Exactly solvable pieces for the spin-3/2 Heisenberg model on the Shastry–Sutherland lattice, J = (1, 1)

Spins 3/2 sit on the infinite Shastry–Sutherland lattice (a square lattice with orthogonal diagonal dimers, equivalent to the tiling 3².4.3.4). Its 2D cell has four sites (A1 to A4), and A2(−1,0) is A2 shifted by (−1,0) cells. Each cell's ten bonds form two symmetry classes:
class 1, J₁ = 1: A1–A2, A1–A2(−1,0), A1–A3, A1–A3(0,1), A2–A4, A2–A4(0,1), A3–A4, A3–A4(−1,0) (making a connected net)
class 2, J₂ = 1: A1–A4(−1,1), A2–A3 (making dimers)
H = Σ J Sᵢ·Sⱼ counts each bond once, with ħ = 1. Bound the ground-state energy per site, e.

Decimal bounds are rounded outwards (lower ones down, upper ones up). Gaps and percentages come from the printed numbers.

Let cₖ be the mean of ⟨S·S⟩ over class k. The classes have 2 and 1/2 bonds per site, so e = 2c₁ + (1/2)c₂. An operator inequality on a small piece, averaged over its symmetry copies, constrains c₁ and c₂ in any state. Minimizing e under such constraints gives a lower bound. A piece's sites are numbered as listed, and a sum of spins shares its letter with its quantum number.

Single bonds allow −15/4 ≤ c₁, c₂ ≤ 9/4, so e ≥ −75/8, with the optimum c = (−15/4, −15/4).

Stars.
(a) On the five-arm star {A1, A2, A3, A2(−1,0), A3(0,1), A4(−1,1)}, K = S₂+…+S₆ and T = S₁+K give S₁·K = (1/2)T(T+1) − (1/2)K(K+1) − 15/8, with minimum −51/4 at (K, T) = (15/2, 6) (next −45/4 at (13/2, 5), then −39/4 at (11/2, 4)). Its bonds 1–2, 1–3, 1–4, 1–5 (class 1) and 1–6 (class 2) give 4c₁ + c₂ ≥ −51/4, which the last optimum's −75/4 violates.
By (a), e = (1/2)(4c₁ + c₂) ≥ −51/8, now at c = (−9/4, −15/4).

Simplices.
(b) On the triangle {A1, A2, A3}, T = S₁+S₂+S₃ gives S₁·S₂ + S₁·S₃ + S₂·S₃ = (1/2)T(T+1) − 45/8, with minimum −21/4 at T = 1/2 (next −15/4 at 3/2, then −5/4 at 5/2). Its bonds 1–2, 1–3 (class 1) and 2–3 (class 2) give 2c₁ + c₂ ≥ −21/4, which the last optimum's −33/4 violates.
The new optimum also rests on a piece of an earlier kind.
(c) On the four-arm star {A1, A2, A3, A2(−1,0), A3(0,1)}, K = S₂+S₃+S₄+S₅ and T = S₁+K give S₁·K = (1/2)T(T+1) − (1/2)K(K+1) − 15/8, with minimum −21/2 at (K, T) = (6, 9/2) (next −9 at (5, 7/2), then −15/2 at (4, 5/2)). Its four bonds of class 1 give 4c₁ ≥ −21/2, which the last optimum's −9 satisfies.
By (c) and (b), e = (1/4)(4c₁) + (1/2)(2c₁ + c₂) ≥ −21/8 − 21/8 = −21/4, now at c = (−21/8, 0).

Complete multipartite pieces gain nothing, as c = (−21/8, 0) still satisfies the one inequality kept for these pieces: 4c₁ ≥ −12, from equal weights on the square {A1, A4, A2, A3} (opposite corners first).

Pieces with weighted inner bonds.
(d) On the 5-site piece {A1, A2(−1,0), A3(0,1), A2, A3}, K = S₄+S₅, L = S₂+S₃+K and T = S₁+L give 2S₁·L + S₄·S₅ = T(T+1) − L(L+1) + (1/2)K(K+1) − 15/2, with minimum −75/4 at (K, L, T) = (2, 5, 7/2) and (3, 6, 9/2) (next −71/4 at (1, 4, 5/2)). Its bonds 1–2, 1–3, 1–4, 1–5 (class 1) and 4–5 (class 2), counted with their weights, give 8c₁ + c₂ ≥ −75/4, which the last optimum's −21 violates.
(e) On the 6-site piece {A1, A2, A3, A4(−1,1), A2(−1,0), A3(0,1)}, K = S₂+S₃, L = S₅+S₆, M = S₄+L, N = K+M and T = S₁+N give 10S₁·N + 6S₄·L + 5S₂·S₃ = 5T(T+1) − 5N(N+1) + 3M(M+1) − 3L(L+1) + (5/2)K(K+1) − 195/4, with minimum −429/4 at (K, L, M, N, T) = (2, 3, 3/2, 7/2, 2), (2, 3, 5/2, 9/2, 3), (3, 3, 3/2, 9/2, 3) and (3, 3, 5/2, 11/2, 4) (next −409/4 at (1, 3, 3/2, 5/2, 1) and (1, 3, 5/2, 7/2, 2)). Its bonds 1–2, 1–3, 1–5, 1–6, 4–5, 4–6 (class 1) and 1–4, 2–3 (class 2), counted with their weights, give 52c₁ + 15c₂ ≥ −429/4, which the last optimum's −273/2 violates.
By (d) and (e), e = (1/17)(8c₁ + c₂) + (1/34)(52c₁ + 15c₂) ≥ −75/68 − 429/136 = −579/136, now at c = (−87/34, 117/68).

Trial states give upper bounds.
Put A2 and A3 down and A1 and A4 up in every cell. Then 8 of 8 and 0 of 2 bonds are antiparallel, so c = (−9/4, 9/4) and e ≤ −27/8 = −3.375.
On each antiparallel bond, with i up and j down, now apply exp(−2iθ SˣᵢSʸⱼ), and write s = sin θ, u = cos θ. These gates commute, and a partner of spin S shortens a site's mean spin by u^(2S). Summing 2S over a site's partners gives m = 12. With g = uᵐ⁻¹, a gated bond's ⟨S·S⟩ is multiplied by gᵢgⱼ + s(gᵢ + gⱼ), and any other's by u^(2S) for each partner that its ends don't share:
  c₁ = −(9/4)u²² − (9/2)su¹¹
  c₂ = (9/4)u¹²
At s = 0.1, c ≈ (−2.4403, 2.1183) and e ≤ −3.8214.

Each row keeps the pieces above it, except in the last column. Gaps run from the exact fractions above to the −3.8214 of the gated state, relative to its magnitude.
pieces added | inequalities kept for these pieces (the strongest for each left side) | e ≥ | gap | e ≥ from these and single bonds
single bonds | 4 | −9.3750 | 145% | −9.3750
stars | 5 | −6.3750 | 67% | −6.3750
simplices | 1 | −5.2500 | 37% | −6.3750
complete multipartite pieces | 1 | −5.2500 | 37% | −7.8750
pieces with weighted inner bonds | 98 | −4.2574 | 11% | −4.2574
The last column also rests on:
  for simplices, e = c₁ + (1/2)(2c₁ + c₂) ≥ −15/4 − 21/8 = −51/8
  for complete multipartite pieces, e = (1/2)c₂ + (1/2)(4c₁) ≥ −15/8 − 6 = −63/8
Of the inequalities kept in all rows together, 99 aren't printed above, as no bound in the table needs them.

So −4.2574 ≤ e ≤ −3.8214. The gated state leaves slack 1.3459 in (d) and 12.1289 in (e). Multiplied by 1/17 and 1/34, that is 18% and 82% of the gap of 0.4360. With e ≤ −3.8214, single bonds and the lettered inequalities force −2.625 ≤ c₁ ≤ −1.196; c₂ ≥ −2.858.

Varying J₂ alone also uses:
  4c₁ + 2c₂ ≥ −19/2, from weights 2 (3–4) and 1 (1–3, 1–4, 2–3, 2–4) on the braced square {A1, A4, A2, A3}
  15c₁ + 7c₂ ≥ −69/2, from weights 4 (1–2, 1–3, 1–4, 1–5) and 3 (2–3, 4–5) on the bow tie {A1, A2, A3, A2(−1,0), A4(−1,1)}
  68c₁ + 21c₂ ≥ −567/4, from weights 14 (1–2, 1–3, 1–4, 1–5, 1–6), 7 (2–3) and 6 (4–5, 4–6) on the 6-site piece {A1, A2, A3, A4(−1,1), A2(−1,0), A3(0,1)}
The bound is then a broken line:
J₂ | optimal c | e ≥
0 to 1/2 | (−21/8, 9/4) | −21/4 + (9/8)J₂
1/2 to 15/13 | (−87/34, 117/68) | −87/17 + (117/136)J₂
15/13 to 21/17 | (−7/4, −13/12) | −7/2 − (13/24)J₂
21/17 to 28/15 | (−153/92, −879/644) | −153/46 − (879/1288)J₂
28/15 to 2 | (−5/4, −9/4) | −5/2 − (9/8)J₂